Ground-state energy of soft matter in 5 dimensions with the harmonic contact repulsion max(0, 1 − r/1.8)²

Identical classical particles lie in 5 dimensions at mean density 1, with the pair energy v(r) = max(0, 1 − r/1.8)². They may coincide. Bound e₀, the infimum of the energy per particle e over all periodic configurations, with any cell and any number of particles in it.

Bounds are rounded outwards (lower ones down, upper ones up). Unless stated otherwise, gaps come from the printed bounds.

Poisson summation gives, for any smooth and rapidly falling radial h,
e = [ĥ(0) − h(0)]/2 + ½ Σ n (v − h)(r) + ½ Σ m ĥ(k),
where n is the mean number of partners at distance r, m ≥ 0 is the Bragg intensity at |k| > 0 (1 for each reciprocal vector of a lattice), and transforms use exp(−2πik·x). The first term is Cohn and Kumar's bound if h ≤ v and ĥ ≥ 0. Numerically v̂(0) = 4.736, and v̂ dips to −0.0082 at k = 0.91, so h = v isn't allowed. The D₅* crystal has its first Bragg shell at 1.231, and putting that at the dip would take (1.231/0.91)⁵ = 4.5 particles per site.

The best trial crystal from a wider scan, and four of its rivals, with each pair on a site costing v(0) = 1. Both v and e use the unrounded r, and e covers all shells, with the tail bounded.
crystal | per site | first three r (n) on other sites | v(r) | e, at most
ℤ⁵ | 1 | 1 (10), 1.414 (40), 1.732 (80) | 0.198, 0.0459, 0.00143 | 1.964
A₅ | 1 | 1.182 (30), 1.672 (90), 2.048 (140) | 0.118, 0.00506, 0 | 1.995
D₅ | 1 | 1.231 (40), 1.741 (90), 2.132 (240) | 0.0999, 0.00107, 0 | 2.046
A₅* | 2 | 1.254 (24), 1.587 (60), 1.683 (40) | 0.0919, 0.0140, 0.00423 | 2.109
A₅* | 3 | 1.36 (36), 1.721 (90), 1.825 (60) | 0.0597, 0.00194, 0 | 2.162

A certificate of degree 3. With x = 0.5πr² and y = πk²/0.5, the transform takes x, x², x³ times e⁻ˣ to 2.5 − y, 8.75 − 7y + y², 39.375 − 47.25y + 13.5y² − y³ times 0.5^(−5/2) e⁻ʸ. So
h = (0.719 + 0.0967x + 0.0285x² − 0.0159x³) e⁻ˣ has
ĥ = 0.5^(−5/2) (0.5840625 + 0.455075y − 0.18615y² + 0.0159y³) e⁻ʸ.
Interval arithmetic proves h ≤ v and ĥ ≥ 0. It's nearly tight at r = 0.67 (v = 0.3941, h = 0.3932), r = 1.73 (v = 0.001512, h = 0.001375) and k = 0.99 (ĥ = 0.00048). With ĥ(0) = 3.3040 it gives e₀ ≥ 1.29.

Higher degrees, verified in the same way, with the best of five widths. Gaps are relative to the correlation energy, 0.404, by which the upper bound undercuts the 2.368 of uncorrelated particles. The shells (uncertified) are the first with a weight over 0.001 in the relaxed optimum, the cheapest n, m ≥ 0 that obey Poisson's formula to that degree. No configuration need have them.
degree | x/πr² | r (n) | k (m) | lower bound | gap | seconds (for that width)
3 | 0.5 | 0.667 (5.69), 1.728 (246) | 0.992 (36.8) | 1.320 | 159% | 0.04
7 | 1 | 0.427 (4.77), 1.715 (218) | 0.909 (34.8), 1.472 (108) | 1.632 | 82% | 0.05
15 | 1 | 0.391 (4.68), 1.715 (215), 2.467 (493) | 0.908 (36.6), 1.446 (117) | 1.670 | 73% | 0.09
27 | 1 | 0.395 (4.71), 1.715 (214), 2.44 (402) | 0.907 (36.3), 1.445 (115) | 1.671 | 73% | 0.1
41 | 2 | 0.396 (4.7), 1.715 (214), 2.439 (398) | 0.907 (36.3), 1.445 (115) | 1.671 | 73% | 0.4
So 1.671 ≤ e₀ ≤ 1.964.

The gap, from unrounded values, shell by shell in the best trial state:
shell | n or m | share of gap
r = 1 | 10 | 20.1%
r = 1.414 | 40 | 32.3%
r = 1.732 | 80 | 0.4%
k = 1 | 10 | 11.0%
k = 1.414 | 40 | 0.6%
k = 1.732 | 80 | 6.0%
Farther shells supply 29.6%.

The last h also proves e₀ ≥ 2.088ρ − 0.417 at every density ρ.